Rotating before bounding: an Ising model with Dzyaloshinskii–Moriya terms on an open chain of four sites

Each site has a spin ½ with Pauli matrices X, Y, Z, and a string is a product of these. Enclose the lowest eigenvalue E₀ of
  (a) H = 3Z₁Z₂ + 3Z₂Z₃ + 3Z₃Z₄ + 2X₁Z₂ − 2Z₁X₂ + 2X₂Z₃ − 2Z₂X₃ + 2X₃Z₄ − 2Z₃X₄
  (b) H = Z₁Z₂ + Z₂Z₃ + Z₃Z₄ + X₁Z₂ − Z₁X₂ + X₂Z₃ − Z₂X₃ + X₃Z₄ − Z₃X₄

Bounds, including intermediate ones, are rounded outwards (lower ones down, upper ones up). Percentages come from the rounded numbers as printed.

(a) A sum Σ aP of mutually anticommuting strings squares to Σ a², so it is at least −√(Σ a²). Splitting the terms into such groups,
  2X₁Z₂ + 3Z₁Z₂ ≥ −√(4 + 9) = −√13
  −2Z₂X₃ − 2Z₃X₄ + 3Z₃Z₄ ≥ −√(4 + 4 + 9) = −√17
  2X₂Z₃ + 3Z₂Z₃ + 2X₃Z₄ ≥ −√(4 + 9 + 4) = −√17
  −2Z₁X₂ ≥ −2
and E₀ ≥ −2 − √13 − 2√17 ≥ −13.8518.

A unitary U = exp(iθG/2) keeps the spectrum but changes this bound, so G and θ can be chosen to improve it. A string P that anticommutes with G becomes U†PU = cP + i·sPG, where c = cos θ and s = sin θ. G = Y₃ with c = 0.6, s = 0.8 sends
  3Z₂Z₃ → 1.8Z₂Z₃ + 2.4Z₂X₃, 3Z₃Z₄ → 1.8Z₃Z₄ + 2.4X₃Z₄, 2X₂Z₃ → 1.2X₂Z₃ + 1.6X₂X₃, −2Z₂X₃ → −1.2Z₂X₃ + 1.6Z₂Z₃, 2X₃Z₄ → 1.2X₃Z₄ − 1.6Z₃Z₄, −2Z₃X₄ → −1.2Z₃X₄ − 1.6X₃X₄
and gives H′ = 3Z₁Z₂ + 3.4Z₂Z₃ + 1.2Z₂X₃ + 0.2Z₃Z₄ + 3.6X₃Z₄ + 2X₁Z₂ − 2Z₁X₂ + 1.2X₂Z₃ + 1.6X₂X₃ − 1.2Z₃X₄ − 1.6X₃X₄.
G = Y₂ with c = 0.6, s = −0.8 sends
  3Z₁Z₂ → 1.8Z₁Z₂ − 2.4Z₁X₂, 3.4Z₂Z₃ → 2.04Z₂Z₃ − 2.72X₂Z₃, 1.2Z₂X₃ → 0.72Z₂X₃ − 0.96X₂X₃, 2X₁Z₂ → 1.2X₁Z₂ − 1.6X₁X₂, −2Z₁X₂ → −1.2Z₁X₂ − 1.6Z₁Z₂, 1.2X₂Z₃ → 0.72X₂Z₃ + 0.96Z₂Z₃, 1.6X₂X₃ → 0.96X₂X₃ + 1.28Z₂X₃
and gives H″ = 0.2Z₁Z₂ − 3.6Z₁X₂ + 3Z₂Z₃ − 2X₂Z₃ + 2Z₂X₃ + 0.2Z₃Z₄ + 3.6X₃Z₄ + 1.2X₁Z₂ − 1.6X₁X₂ − 1.2Z₃X₄ − 1.6X₃X₄.

Grouping again,
  −1.6X₁X₂ − 3.6Z₁X₂ + 2Z₂X₃ ≥ −4.419
  1.2X₁Z₂ + 0.2Z₁Z₂ ≥ −1.217
  −2X₂Z₃ + 3Z₂Z₃ − 1.6X₃X₄ + 3.6X₃Z₄ ≥ −5.341
  −1.2Z₃X₄ + 0.2Z₃Z₄ ≥ −1.217
so E₀ ≥ −12.194.

For an upper bound, use the original H and take these blocks side by side (unnormalized, with Z = 1 on ↑):
  2|↑↑⟩ + |↑↓⟩ − 5|↓↑⟩ on sites 1 and 2, with ⟨X₂⟩ = ⟨Z₁X₂⟩ = 2/15, ⟨Z₂⟩ = 14/15, ⟨X₁Z₂⟩ = −2/3, ⟨Z₁Z₂⟩ = −11/15
  |↑↓⟩ − 5|↓↑⟩ + 2|↓↓⟩ on sites 3 and 4, with ⟨X₃⟩ = 2/15, ⟨Z₃⟩ = −14/15, ⟨X₃Z₄⟩ = −2/15, ⟨Z₃X₄⟩ = 2/3, ⟨Z₃Z₄⟩ = −11/15
A term's mean is the product of its parts' means in the blocks. This gives ⟨H⟩ = 3·(−11/15) + 3·(14/15)·(−14/15) + 3·(−11/15) + 2·(−2/3) − 2·(2/15) + 2·(2/15)·(−14/15) − 2·(14/15)·(2/15) + 2·(−2/15) − 2·(2/3) = −482/45 ≤ −10.7111.

Hence −12.194 ≤ E₀ ≤ −10.7111, a gap of 14% of the trial energy's depth below the spectrum's mean (at 0). Numerically (uncertified) E₀ ≈ −11.4442, so the lower bound has 51% of the slack.

(b) Grouping the terms,
  X₁Z₂ + Z₁Z₂ ≥ −√(1 + 1) = −√2
  −Z₂X₃ − Z₃X₄ + Z₃Z₄ ≥ −√(1 + 1 + 1) = −√3
  X₂Z₃ + Z₂Z₃ + X₃Z₄ ≥ −√(1 + 1 + 1) = −√3
  −Z₁X₂ ≥ −1
and E₀ ≥ −1 − √2 − 2√3 ≥ −5.8784.

G = Y₃ with c = 0.6, s = 0.8 sends
  Z₂Z₃ → 0.6Z₂Z₃ + 0.8Z₂X₃, Z₃Z₄ → 0.6Z₃Z₄ + 0.8X₃Z₄, X₂Z₃ → 0.6X₂Z₃ + 0.8X₂X₃, −Z₂X₃ → −0.6Z₂X₃ + 0.8Z₂Z₃, X₃Z₄ → 0.6X₃Z₄ − 0.8Z₃Z₄, −Z₃X₄ → −0.6Z₃X₄ − 0.8X₃X₄
and gives H′ = Z₁Z₂ + 1.4Z₂Z₃ + 0.2Z₂X₃ − 0.2Z₃Z₄ + 1.4X₃Z₄ + X₁Z₂ − Z₁X₂ + 0.6X₂Z₃ + 0.8X₂X₃ − 0.6Z₃X₄ − 0.8X₃X₄.
G = Y₂ with c = 0.6, s = −0.8 sends
  Z₁Z₂ → 0.6Z₁Z₂ − 0.8Z₁X₂, 1.4Z₂Z₃ → 0.84Z₂Z₃ − 1.12X₂Z₃, 0.2Z₂X₃ → 0.12Z₂X₃ − 0.16X₂X₃, X₁Z₂ → 0.6X₁Z₂ − 0.8X₁X₂, −Z₁X₂ → −0.6Z₁X₂ − 0.8Z₁Z₂, 0.6X₂Z₃ → 0.36X₂Z₃ + 0.48Z₂Z₃, 0.8X₂X₃ → 0.48X₂X₃ + 0.64Z₂X₃
and gives H″ = −0.2Z₁Z₂ − 1.4Z₁X₂ + 1.32Z₂Z₃ − 0.76X₂Z₃ + 0.76Z₂X₃ + 0.32X₂X₃ − 0.2Z₃Z₄ + 1.4X₃Z₄ + 0.6X₁Z₂ − 0.8X₁X₂ − 0.6Z₃X₄ − 0.8X₃X₄.

Grouping again,
  −0.8X₁X₂ − 1.4Z₁X₂ + 0.76Z₂X₃ ≥ −1.783
  0.6X₁Z₂ − 0.2Z₁Z₂ ≥ −0.633
  0.32X₂X₃ − 0.6Z₃X₄ − 0.2Z₃Z₄ ≥ −0.709
  −0.76X₂Z₃ + 1.32Z₂Z₃ − 0.8X₃X₄ + 1.4X₃Z₄ ≥ −2.219
so E₀ ≥ −5.344.

For an upper bound, use the original H and start from the state with Z₁X₂ = Z₃X₄ = 1, X₁Z₂ = X₃Z₄ = −1. Apply U in turn for
  G = Y₃, c₁ = 15/17, s₁ = 8/17
  G = Z₂Y₃Z₄, c₂ = 15/17, s₂ = 8/17
  G = Y₂, c₃ = 15/17, s₃ = −8/17
Only products of the fixed strings have nonzero means in the starting state, so ⟨Z₁Z₂⟩ = c₂s₃ = −120/289, ⟨Z₂Z₃⟩ = −c₁s₂c₃ = −1800/4913, ⟨Z₃Z₄⟩ = −s₁c₂ = −120/289, ⟨X₁Z₂⟩ = −c₃ = −15/17, ⟨Z₁X₂⟩ = c₂c₃ = 225/289, ⟨X₂Z₃⟩ = c₁s₂s₃ = −960/4913, ⟨Z₂X₃⟩ = s₁s₂c₃ = 960/4913, ⟨X₃Z₄⟩ = −c₁c₂ = −225/289, ⟨Z₃X₄⟩ = c₁ = 15/17. This gives ⟨H⟩ = −120/289 − 1800/4913 − 120/289 − 15/17 − 225/289 − 960/4913 − 960/4913 − 225/289 − 15/17 ≤ −4.9094.

Hence −5.344 ≤ E₀ ≤ −4.9094, a gap of 8.9% of the trial energy's depth below the spectrum's mean (at 0). Numerically E₀ ≈ −5.0164, so the lower bound has 75% of the slack.